Bounds on the magnetization curve of the spin-1/2 Heisenberg antiferromagnet on the ruby lattice with centred hexagons, J = (1, 1, 1)

Spins 1/2 sit on the infinite ruby lattice with centred hexagons. Its 2D cell has seven sites (A, B1 to B6), and B5(0,1) is B5 shifted by (0,1) cells. Each cell's 18 bonds form three symmetry classes:
class 1, J₁ = 1: B1–B2, B1–B3, B2–B3, B4–B5, B4–B6, B5–B6 (making triangles)
class 2, J₂ = 1: B1–B4, B1–B5(0,1), B2–B4(1,0), B2–B6(0,1), B3–B5(1,0), B3–B6 (making hexagons)
class 3, J₃ = 1: A–B1, A–B2(−1,0), A–B3(−1,1), A–B4, A–B5(0,1), A–B6(−1,1) (spokes, making six-arm stars)
H = Σ J Sᵢ·Sⱼ − h Σ Sᶻᵢ counts each bond once, with ħ = 1. Bound the ground-state energy per site e at every h ≥ 0, and the field h* at which all spins become polarized.

Decimal bounds and ranges are rounded outwards (lower ends down, upper ends up), the cone's coefficient of sin²θ up and its highest h down. Gaps and the trial energy's size come from the rounded bounds.

Let c₁, c₂, c₃ be the mean of ⟨S·S⟩ over each class, and m that of ⟨Sᶻ⟩, which by site letter is m = (1/7)m(A) + (6/7)m(B). Then e = (6/7)c₁ + (6/7)c₂ + (6/7)c₃ − hm. A piece with total spin T has Tᶻ ≤ T, so any rising line under its levels, plotted against T, is an operator inequality in Tᶻ. Averaged over the piece's symmetry copies, it holds for these means in any state. S₁, S₂, … are a piece's spins as listed, and a sum of spins shares its letter with its quantum number.

The bond B1–B2 has levels −3/4, 1/4 at T = 0, 1, so c₁ ≥ max[−3/4, 2m(B) − 3/4].
The bond B1–B4 likewise gives c₂ ≥ max[−3/4, 2m(B) − 3/4].
The bond A–B1 likewise gives c₃ ≥ max[−3/4, m(A) + m(B) − 3/4].
(a) On the triangle {A, B1, B4}, T = S₁+S₂+S₃ gives S₁·S₂ + S₁·S₃ + S₂·S₃ = (1/2)T(T+1) − 9/8. Its lowest level for each T is −3/4, 3/4 at T = 1/2, 3/2, and Tᶻ averages to m(A) + 2m(B). So
  c₂ + 2c₃ ≥ max[−3/4, (3/2)m(A) + 3m(B) − 3/2].
(b) The triangle {B1, B2, B3} has the levels of (a), and Tᶻ averages to 3m(B). So
  3c₁ ≥ max[−3/4, (9/2)m(B) − 3/2].
(c) On the 5-site piece {B1, B4, B5(0,1), B2, B3}, K = S₄+S₅, L = S₂+S₃+K and T = S₁+L give 2S₁·L + S₄·S₅ = T(T+1) − L(L+1) + (1/2)K(K+1) − 3/2. Its lowest level for each T is −11/4, −11/4, 9/4 at T = 1/2, 3/2, 5/2, and Tᶻ averages to 5m(B). So
  5c₁ + 4c₂ ≥ max[−11/4, 25m(B) − 41/4].

Minimizing e under these, with c₁ ≤ 1/4, c₂ ≤ 1/4, c₃ ≤ 1/4, |m(A)| ≤ 1/2 and |m(B)| ≤ 1/2, gives a broken line:
h | optimal c₁, c₂, c₃ | optimal m(A), m(B) | e ≥
0 to 27/32 | −1/4, −3/8, −3/16 | 1/6, 1/6 | −39/56 − (1/6)h
27/32 to 15/4 | −29/124, −49/124, −11/62 | 9/62, 11/62 | −150/217 − (75/434)h
15/4 to 9/2 | 1/4, 1/4, −1/2 | −1/2, 1/2 | −(5/14)h
above 9/2 | 1/4, 1/4, 1/4 | 1/2, 1/2 | 9/14 − (1/2)h
As e is concave in h, and its slope is at least −1/2, only the corners need proof, each by a positive combination of the inequalities:
  h = 0: e = (3/7)(c₂ + 2c₃) + (9/28)c₁ + (3/28)(5c₁ + 4c₂) ≥ −9/28 − 9/112 − 33/112 = −39/56
  h = 27/32: e = (39/112)(c₂ + 2c₃) + (9/224)(2c₂ + 4c₃ − 3m(A) − 6m(B)) + (9/56)(2c₁ − 3m(B)) + (3/28)(5c₁ + 4c₂) ≥ −117/448 − 27/224 − 9/56 − 33/112 = −375/448
  h = 15/4: e = (3/7)(c₂ − 2m(B)) + (1/14)(c₂ + 2c₃) + (5/28)(2c₂ + 4c₃ − 3m(A) − 6m(B)) + (3/7)(2c₁ − 3m(B)) ≥ −9/28 − 3/56 − 15/28 − 3/7 = −75/56
  h = 9/2: e = (6/7)(c₁ − 2m(B)) + (3/7)(c₂ − 2m(B)) + (3/14)(2c₂ + 4c₃ − 3m(A) − 6m(B)) ≥ −9/14 − 9/28 − 9/14 = −45/28

Trial states give upper bounds. In the cone state the spins have azimuth 0° at A, 105° at B1, 225° at B2, 345° at B3, 255° at B4, 15° at B5, 135° at B6, advancing by 120° and 240° per cell along the axes, and one polar angle θ. So e ≤ −0.3481 sin²θ + (9/14) cos²θ − (1/2)h cos θ, which is least at cos θ ≈ 0.2523 h, up to 1.
State 1 has all spins up: c₁ = 1/4, c₂ = 1/4, c₃ = 1/4 and m = 1/2, so e ≤ 9/14 − (1/2)h.

The pieces are added one at a time below. Gaps are relative to 0.348, the size of the trial energy at h = 0. The last column is what the inequalities allow once e is at most the trial energy, before that is rounded.
h | e ≥ from bonds | with (a) | with (b) | with (c) | e ≤ | gap | m over its saturated value
0 | −1.929 | −1.286 | −0.858 | −0.697 | −0.348 (cone) | 100% | ≤ 0.53
1 | −1.929 | −1.358 | −0.929 | −0.865 | −0.411 (cone) | 130% | ≤ 0.68
2 | −1.929 | −1.429 | −1.048 | −1.037 | −0.600 (cone) | 126% | ≤ 0.81
3 | −1.929 | −1.500 | −1.215 | −1.210 | −0.915 (cone) | 85% | 0.14 to 0.93
4 | −1.929 | −1.572 | −1.429 | −1.429 | −1.357 (state 1) | 21% | 0.33 to 1.00

Above h = 9/2 the lower bound equals the polarized state's energy, so h* ≤ 9/2. The cone is lower than that state up to h = 3.963. So 3.963 ≤ h* ≤ 4.500.